Proving the ground-state spin of a seven-site cluster with 17 bonds as a hopping varies

The seven sites have one orbital each, and the 17 bonds are 1–2–…–7, 1–3, 1–5, 1–6, 1–7, 2–6, 2–7, 3–5, 3–7, 4–6, 4–7 and 5–7. The Hamiltonian is H = −t Σ hᵢⱼ + U Σ nᵢ↑nᵢ↓, where hᵢⱼ = Σσ (c†ᵢσ cⱼσ + h.c.) hops along a bond. Here t = −1 and U = 12, so energies are in units of |t|.

Let H(λ) be this Hamiltonian with the hopping on 2–7 and 4–7 multiplied by λ. E(S) is the finite model's lowest energy with six electrons and total spin S. Which spin is lowest at each point of 0.2 ≤ λ ≤ 2.4?

Lower bounds are rounded down, intervals where the spin is proved are rounded inwards, and those that contain a crossing outwards. Percentages come from the printed intervals.

Values on a grid prove nothing in between, but each E is a minimum of functions linear in λ, and so is concave. It therefore lies above the chord through any two lower bounds, between their points, and below the straight line ⟨H(λ)⟩ of any one trial state, whose slope is that state's hopping energy on the scaled bonds per unit λ. The lower bounds below come from verified Cholesky factorizations (the numbers of multiplets are 490 for S = 0, 588 for S = 1 and 140 for S = 2; 2.3 s in all), and the lines from the lowest state at each point, rounded upwards.

λ | E(0) ≥ | line above E(0) | E(1) ≥ | line above E(1) | E(2) ≥ | line above E(2) | other spins ≥
0.2 | −4.3484 | −4.3889 + 0.2032λ | −4.7050 | −4.7381 + 0.1664λ | −4.6652 | −4.6184 − 0.2338λ | −4.5129
0.35 | −4.3226 | −4.3727 + 0.1434λ | −4.6977 | −4.6757 − 0.0624λ | −4.7066 | −4.595 − 0.3185λ | −4.5824
0.5 | −4.3228 | −4.1206 − 0.4042λ | −4.7218 | −4.595 − 0.2532λ | −4.7610 | −4.5574 − 0.4069λ | −4.6551
1 | −4.7365 | −3.6058 − 1.1305λ | −4.9830 | −4.2014 − 0.7814λ | −5.0418 | −4.322 − 0.7197λ | −4.9228
1.3 | −5.1131 | −3.3315 − 1.3703λ | −5.2630 | −3.8556 − 1.0825λ | −5.2869 | −4.0964 − 0.9157λ | −5.1030
1.42 | −5.2826 | −3.2183 − 1.4536λ | −5.3998 | −3.7003 − 1.1967λ | −5.4016 | −3.9877 − 0.9956λ | −5.1794
1.5 | −5.4010 | −3.1414 − 1.5063λ | −5.4985 | −3.5935 − 1.2699λ | −5.4834 | −3.9092 − 1.0494λ | −5.2317
2 | −6.2285 | −2.6453 − 1.7915λ | −6.2364 | −2.9108 − 1.6627λ | −6.0929 | −3.3174 − 1.3876λ | −5.5836
2.1 | −6.4101 | −2.5456 − 1.8401λ | −6.4060 | −2.778 − 1.7275λ | −6.2349 | −3.1824 − 1.4535λ | −5.6592
2.4 | −6.9823 | −2.2519 − 1.9709λ | −6.9505 | −2.3982 − 1.8967λ | −6.6995 | −2.7625 − 1.6403λ | −5.8962

The lines above E(1) from λ = 1.5 and 2 meet at λ ≈ 1.738, at a height of −5.8006. The nearest rival chord, under E(0), is at −5.7949 there and clears both ends too, so S = 1 on that whole interval. Between λ = 0.2 and 0.35, the chord under E(2) minus the line −4.7381 + 0.1664λ above E(1) goes from 0.03962 to −0.02674, which gives S = 1 from 0.2 up to 0.289. Between λ = 0.35 and 0.2, the chord under E(1) minus the line −4.595 − 0.3185λ above E(2) goes from 0.008775 to −0.0463, which gives S = 2 from 0.35 down to 0.327. Between λ = 2.1 and 2, the chord under E(1) minus the line −2.5456 − 1.8401λ above E(0) goes from 0.00381 to −0.0106, which gives S = 0 from 2.1 down to 2.074. The points were chosen one at a time, each near the middle of a long stretch that was still open. Using every interval's chords and the lines from its two ends, they decide this much:

point added | proved | share of the range left open
0.2 and 2.4 | S = 1 on (0.2, 0.23); S = 0 on (2.37, 2.4) | 97%
1 | S = 1 on (0.2, 0.26); S = 2 on (0.85, 1.08); S = 0 on (2.35, 2.4) | 85%
2 | S = 1 on (0.2, 0.26) and (1.96, 2.03); S = 2 on (0.85, 1.1); S = 0 on (2.24, 2.4) | 75%
1.5 | S = 1 on (0.2, 0.26) and (1.47, 2.03); S = 2 on (0.85, 1.18); S = 0 on (2.24, 2.4) | 50%
0.5 | S = 1 on (0.2, 0.28) and (1.47, 2.03); S = 2 on (0.39, 1.18); S = 0 on (2.24, 2.4) | 28%
1.3 | S = 1 on (0.2, 0.28) and (1.45, 2.03); S = 2 on (0.39, 1.39); S = 0 on (2.24, 2.4) | 17%
2.1 | S = 1 on (0.2, 0.28) and (1.45, 2.05); S = 2 on (0.39, 1.39); S = 0 on (2.08, 2.4) | 9.1%
0.35 | S = 1 on (0.2, 0.307) and (1.448, 2.05); S = 2 on (0.327, 1.39); S = 0 on (2.074, 2.4) | 4.6%
1.42 | S = 1 on (0.2, 0.307) and (1.432, 2.05); S = 2 on (0.327, 1.426); S = 0 on (2.074, 2.4) | 2.3%

The triplet and the quintet cross somewhere in 0.307 ≤ λ ≤ 0.327. At λ = 0.35 their lines' slopes are −0.0624 and −0.3185, so raising λ favours the quintet. The quintet and the triplet cross somewhere in 1.426 ≤ λ ≤ 1.432. At λ = 1.42 their lines' slopes are −0.9956 and −1.1967, so raising λ favours the triplet. The triplet and the singlet cross somewhere in 2.050 ≤ λ ≤ 2.074. At λ = 2.1 their lines' slopes are −1.7275 and −1.8401, so raising λ favours the singlet.